Lower bounds from smaller clusters, for charges (−1, +2, +1, −1, −2) of masses (5, 3, 3, 1, 1) in a plane

Five point charges move in a continuous plane, with H = Σ pᵢ²/2mᵢ + Σᵢ<ⱼ qᵢqⱼ/rᵢⱼ and ħ = 1. Particles 1 to 5 have charges −1, +2, +1, −1, −2 and masses 5, 3, 3, 1, 1. E is the bottom of the spectrum, at zero total momentum. Labels such as 12 name groups of particles. Bound E by splitting H.

Bounds are rounded outwards (lower ones down, upper ones up), with each ν in the sums over pairs rounded down. Gaps, and percentages of them, come from the printed numbers.

If H is split into pieces, E is at least the sum of their ground energies. An attraction −g/r with kinetic energy νk²/2, where the momentum k is conjugate to the separation, has the ground energy −2g²/ν. An isolated pair has ν = 1/mᵢ + 1/mⱼ:
attracting pairs | g | ν | energy alone
12 | 2 | 8/15 | −15
13 | 1 | 8/15 | −3.75
24 | 2 | 4/3 | −6
25 | 4 | 4/3 | −24
34 | 1 | 4/3 | −1.5
35 | 2 | 4/3 | −6

Drop the repulsions (14, 15, 23, 45) and divide each particle's kinetic energy equally among its attractions. Rounded down, the pairs get ν₁₂ = ν₁₃ = 0.2111; ν₂₄ = ν₂₅ = ν₃₄ = ν₃₅ = 11/18, so E ≥ −2[4/0.2111 + 1/0.2111 + 2 × 4/(11/18) + 16/(11/18) + 1/(11/18)] ≥ −129.190. Better, particle 1 gives 0.75 to 12 and 0.25 to 13; 2 gives 0.8 to 12 and 0.2 to 25; 3 gives 0.47 to 13 and 0.53 to 35; 4 gives 0.67 to 24 and 0.33 to 34; 5 gives 0.76 to 25 and 0.24 to 35. Then ν₁₂ = ν₃₅ = 5/12; ν₁₃ = 0.2066; ν₂₄ = 0.67; ν₂₅ = 0.8266; ν₃₄ = 0.33, and E ≥ −2[2 × 4/(5/12) + 1/0.2066 + 4/0.67 + 16/0.8266 + 1/0.33] ≥ −104.795.

At zero total momentum p₁ can be eliminated, and any combination Σcₙpₙ with cⱼ − cᵢ = 1 (and c₁ = 0) is conjugate to the separation of i and j. A semidefinite program picks
k₁₂ = p₂ + 0.432p₃ + 0.561p₄ + 0.682p₅, ν₁₂ = 0.447
k₁₃ = 0.269p₂ + p₃ + 0.407p₄ + 0.4p₅, ν₁₃ = 0.283
k₂₄ = −0.108p₂ + 0.055p₃ + 0.892p₄ − 0.023p₅, ν₂₄ = 0.901
k₂₅ = −0.201p₂ + 0.132p₃ + 0.018p₄ + 0.799p₅, ν₂₅ = 1.128
k₃₄ = 0.029p₂ − 0.213p₃ + 0.787p₄ − 0.012p₅, ν₃₄ = 0.473
k₃₅ = 0.11p₂ − 0.424p₃ − 0.029p₄ + 0.576p₅, ν₃₅ = 0.675
To three decimals, Σνk² is 0.532p₂² + 0.532p₃² + 1.198p₄² + 1.198p₅² + 0.399p₂·p₃ + 0.399p₂·p₄ + 0.398p₂·p₅ + 0.399p₃·p₄ + 0.398p₃·p₅ + 0.398p₄·p₅, and twice the kinetic energy is 0.533p₂² + 0.533p₃² + 1.2p₄² + 1.2p₅² + 0.4p₂·p₃ + 0.4p₂·p₄ + 0.4p₂·p₅ + 0.4p₃·p₄ + 0.4p₃·p₅ + 0.4p₄·p₅. Unrounded, the latter minus the former is positive semidefinite. So E ≥ −2[4/0.447 + 1/0.283 + 4/0.901 + 16/1.128 + 1/0.473 + 4/0.675] ≥ −78.293.

A triple can also keep part of a repulsion. Each takes a positive part of the kinetic form, which fixes its three ν (rounded here, with their shares of the isolated values; the rest of each is spent in triples that lack that pair). Its energy is at least inf (hφ)/φ for its Hamiltonian h and any φ > 0 (Barta). Here log φ is a polynomial of 255 terms in compactified distances, and Bernstein expansions verify the infimum. With optimized shares:
123: potential −0.38/r₁₂ − 0.6/r₁₃ + 0.56/r₂₃, with ν₁₂ = 0.1053 (20%), ν₁₃ = 0.2164 (41%), ν₂₃ = 0.0492 (7.4%). Its pair 13 alone would have −3.327, and the triple is above −3.3850.
124: potential −0.16/r₁₂ − 0.34/r₂₄ + 0.32/r₁₄, with ν₁₂ = 0.04418 (8.3%), ν₂₄ = 0.18770 (14%), ν₁₄ = 0.07473 (6.2%). Its pair 24 alone would have −1.232, and the triple is above −1.2513.
125: potential −1.46/r₁₂ − 1.84/r₂₅ + 2/r₁₅, with ν₁₂ = 0.3593 (67%), ν₂₅ = 0.5389 (40%), ν₁₅ = 0.2475 (21%). Its pair 25 alone would have −12.56, and the triple is above −12.7660.
245: potential −1.66/r₂₄ − 1.04/r₂₅ + 1.68/r₄₅, with ν₂₄ = 0.8393 (63%), ν₂₅ = 0.3359 (25%), ν₄₅ = 0.6086 (30%). Its pair 24 alone would have −6.566, and the triple is above −6.6685.
134: potential −0.4/r₁₃ − 0.7/r₃₄ + 0.68/r₁₄, with ν₁₃ = 0.1579 (30%), ν₃₄ = 0.4350 (33%), ν₁₄ = 0.1149 (9.6%). Its pair 34 alone would have −2.253, and the triple is above −2.2882.
345: potential −0.3/r₃₄ − 0.2/r₃₅ + 0.32/r₄₅, with ν₃₄ = 0.18456 (14%), ν₃₅ = 0.08557 (6.4%), ν₄₅ = 0.05534 (2.8%). Its pair 34 alone would have −0.9753, and the triple is above −0.9922.
235: potential −1.12/r₂₅ − 1.8/r₃₅ + 1.44/r₂₃, with ν₂₅ = 0.4413 (33%), ν₃₅ = 0.8693 (65%), ν₂₃ = 0.1273 (19%). Its pair 35 alone would have −7.454, and the triple is above −8.2632.
No attraction goes to 135 or 234. So E ≥ −3.3850 − 1.2513 − 12.7660 − 6.6685 − 2.2882 − 0.9922 − 8.2632 ≥ −35.615.

From above, 300 correlated Gaussians give E ≤ −29.892, in ball arithmetic. Relative to that energy:
pieces | E ≥ | gap | seconds
pairs, equal shares | −129.190 | 332% | –
pairs, tuned shares | −104.795 | 251% | –
pairs, mixed momenta | −78.293 | 162% | 0.03
triples | −35.615 | 19% | 370
Thus −35.615 ≤ E ≤ −29.892, from the row for triples. Triples close 88% of the gap that pairs leave.

The rest is uncertified. The triples' own trial energies add up to −35.069, so up to about 9.5% of their gap comes from bounding them, and the rest from the splitting. With the repulsions dropped, the best triples would give about −75.1. In the Gaussian state the repulsion is 0.0335 (14), 10.7 (15), 8.34 (23) and 0.0668 (45), or 40% of the pairs' gap of 48.401. Each triple's mean in that state exceeds its bound. The last column is the loss, relative to |E|, of the best splitting without that triple and its copies.
triple | mean | excess, over all copies | loss without it
123 | −2.8449 | 0.5401 | 3.4%
124 | −0.9947 | 0.2566 | 0.56%
125 | −11.2238 | 1.5422 | 31%
245 | −5.8405 | 0.8280 | 12%
134 | −1.4766 | 0.8116 | 1.9%
345 | −0.6090 | 0.3832 | under 0.5%
235 | −6.9028 | 1.3604 | 19%

The relaxations' optimal ⟨1/r⟩, beside the Gaussian state's:
pairs | coupling | pairs' optimum | triples' optimum | Gaussians
12 | −2 | 17.9 | 11 | 10.7
13 | −1 | 14.1 | 7.6 | 5.96
14 | +1 | dropped | 1.8 | 0.0335
15 | +2 | dropped | 3.3 | 5.33
23 | +2 | dropped | 3.5 | 4.17
24 | −2 | 8.88 | 3.9 | 0.0335
25 | −4 | 14.2 | 8.8 | 10.3
34 | −1 | 8.46 | 3.8 | 0.0336
35 | −2 | 11.9 | 6.4 | 5.15
45 | +2 | dropped | 1.5 | 0.0334